Conserved strings in a cluster–Ising model on a star with four arms

Each site has a spin ½ with Pauli matrices X, Y, Z, and a string is a product of these. Find the lowest eigenvalue E₀, and the next, of
  (a) H = −X₁Z₂Z₃Z₄Z₅ − Z₁X₂ − Z₁X₃ − Z₁X₄ − Z₁X₅ + 2X₁X₂ + 2X₁X₃ + 2X₁X₄ + 2X₁X₅
  (b) H = −2X₁Z₂Z₃Z₄Z₅ − 2Z₁X₂ − 2Z₁X₃ − 2Z₁X₄ − 2Z₁X₅ + 2X₁X₂ + 2X₁X₃ + X₁X₄ + X₁X₅

Lower bounds are rounded down. Percentages come from the rounded numbers as printed.

(a) A sum Σ aP of mutually anticommuting strings squares to Σ a², so it is at least −√(Σ a²). Splitting the terms into such groups,
  2X₁X₂ − Z₁X₂ ≥ −√(4 + 1) = −√5
  2X₁X₃ − Z₁X₃ ≥ −√(4 + 1) = −√5
  2X₁X₄ − Z₁X₄ ≥ −√(4 + 1) = −√5
  2X₁X₅ − Z₁X₅ ≥ −√(4 + 1) = −√5
  −X₁Z₂Z₃Z₄Z₅ ≥ −1
and E₀ ≥ −1 − 4√5 ≥ −9.9443.

The independent strings q₁ = X₂X₃, q₂ = X₂X₄, q₃ = X₂X₅ and q₄ = Y₁Y₂Z₃Z₄Z₅ commute with each other and with every term, so each can be set to ±1. Since X₁Z₂Z₃Z₄Z₅ = q₄·Z₁X₂, Z₁X₃ = q₁·Z₁X₂, Z₁X₄ = q₂·Z₁X₂, Z₁X₅ = q₃·Z₁X₂, X₁X₃ = q₁·X₁X₂, X₁X₄ = q₂·X₁X₂, X₁X₅ = q₃·X₁X₂,
  H = (−q₄ − 1 − q₁ − q₂ − q₃)Z₁X₂ + (2 + 2q₁ + 2q₂ + 2q₃)X₁X₂.
Here Z₁X₂ and X₁X₂ anticommute. In a sector their sum is traceless, and gives a square root with either sign.

Each row is a sector. Its lowest level is the constant, if any, minus the length of each vector of coefficients.
q₁ q₂ q₃ q₄ | coefficients of Z₁X₂, X₁X₂ | lowest level
+ + + + | (−5, 8) | −√89 ≈ −9.434
+ + + − | (−3, 8) | −√73 ≈ −8.544
+ + − + | (−3, 4) | −5
+ + − − | (−1, 4) | −√17 ≈ −4.123
+ − + + | (−3, 4) | −5
+ − + − | (−1, 4) | −√17 ≈ −4.123
+ − − + | (−1, 0) | −1
+ − − − | (1, 0) | −1
− + + + | (−3, 4) | −5
− + + − | (−1, 4) | −√17 ≈ −4.123
− + − + | (−1, 0) | −1
− + − − | (1, 0) | −1
− − + + | (−1, 0) | −1
− − + − | (1, 0) | −1
− − − + | (1, −4) | −√17 ≈ −4.123
− − − − | (3, −4) | −5

Each choice of the q's and of the roots' signs holds one state. So E₀ = −√89 ≈ −9.4340, with one state. The next level is −√73, and the gap is −√73 + √89 ≈ 0.8900. The first bound was 5.4% too low.

(b) Grouping the terms,
  2X₁X₂ − 2Z₁X₂ ≥ −√(4 + 4) = −2√2
  2X₁X₃ − 2Z₁X₃ ≥ −√(4 + 4) = −2√2
  X₁X₄ − 2Z₁X₄ ≥ −√(1 + 4) = −√5
  X₁X₅ − 2Z₁X₅ ≥ −√(1 + 4) = −√5
  −2X₁Z₂Z₃Z₄Z₅ ≥ −2
and E₀ ≥ −2 − 4√2 − 2√5 ≥ −12.1290.

As before,
  H = (−2q₄ − 2 − 2q₁ − 2q₂ − 2q₃)Z₁X₂ + (2 + 2q₁ + q₂ + q₃)X₁X₂.

q₁ q₂ q₃ q₄ | coefficients of Z₁X₂, X₁X₂ | lowest level
+ + + + | (−10, 6) | −2√34 ≈ −11.662
+ + + − | (−6, 6) | −6√2 ≈ −8.485
+ + − + | (−6, 4) | −2√13 ≈ −7.211
+ + − − | (−2, 4) | −2√5 ≈ −4.472
+ − + + | (−6, 4) | −2√13 ≈ −7.211
+ − + − | (−2, 4) | −2√5 ≈ −4.472
+ − − + | (−2, 2) | −2√2 ≈ −2.828
+ − − − | (2, 2) | −2√2 ≈ −2.828
− + + + | (−6, 2) | −2√10 ≈ −6.325
− + + − | (−2, 2) | −2√2 ≈ −2.828
− + − + | (−2, 0) | −2
− + − − | (2, 0) | −2
− − + + | (−2, 0) | −2
− − + − | (2, 0) | −2
− − − + | (2, −2) | −2√2 ≈ −2.828
− − − − | (6, −2) | −2√10 ≈ −6.325

Each choice of the q's and of the roots' signs holds one state. So E₀ = −2√34 ≈ −11.6619, with one state. The next level is −6√2, and the gap is −6√2 + 2√34 ≈ 3.1766. The first bound was 4.0% too low.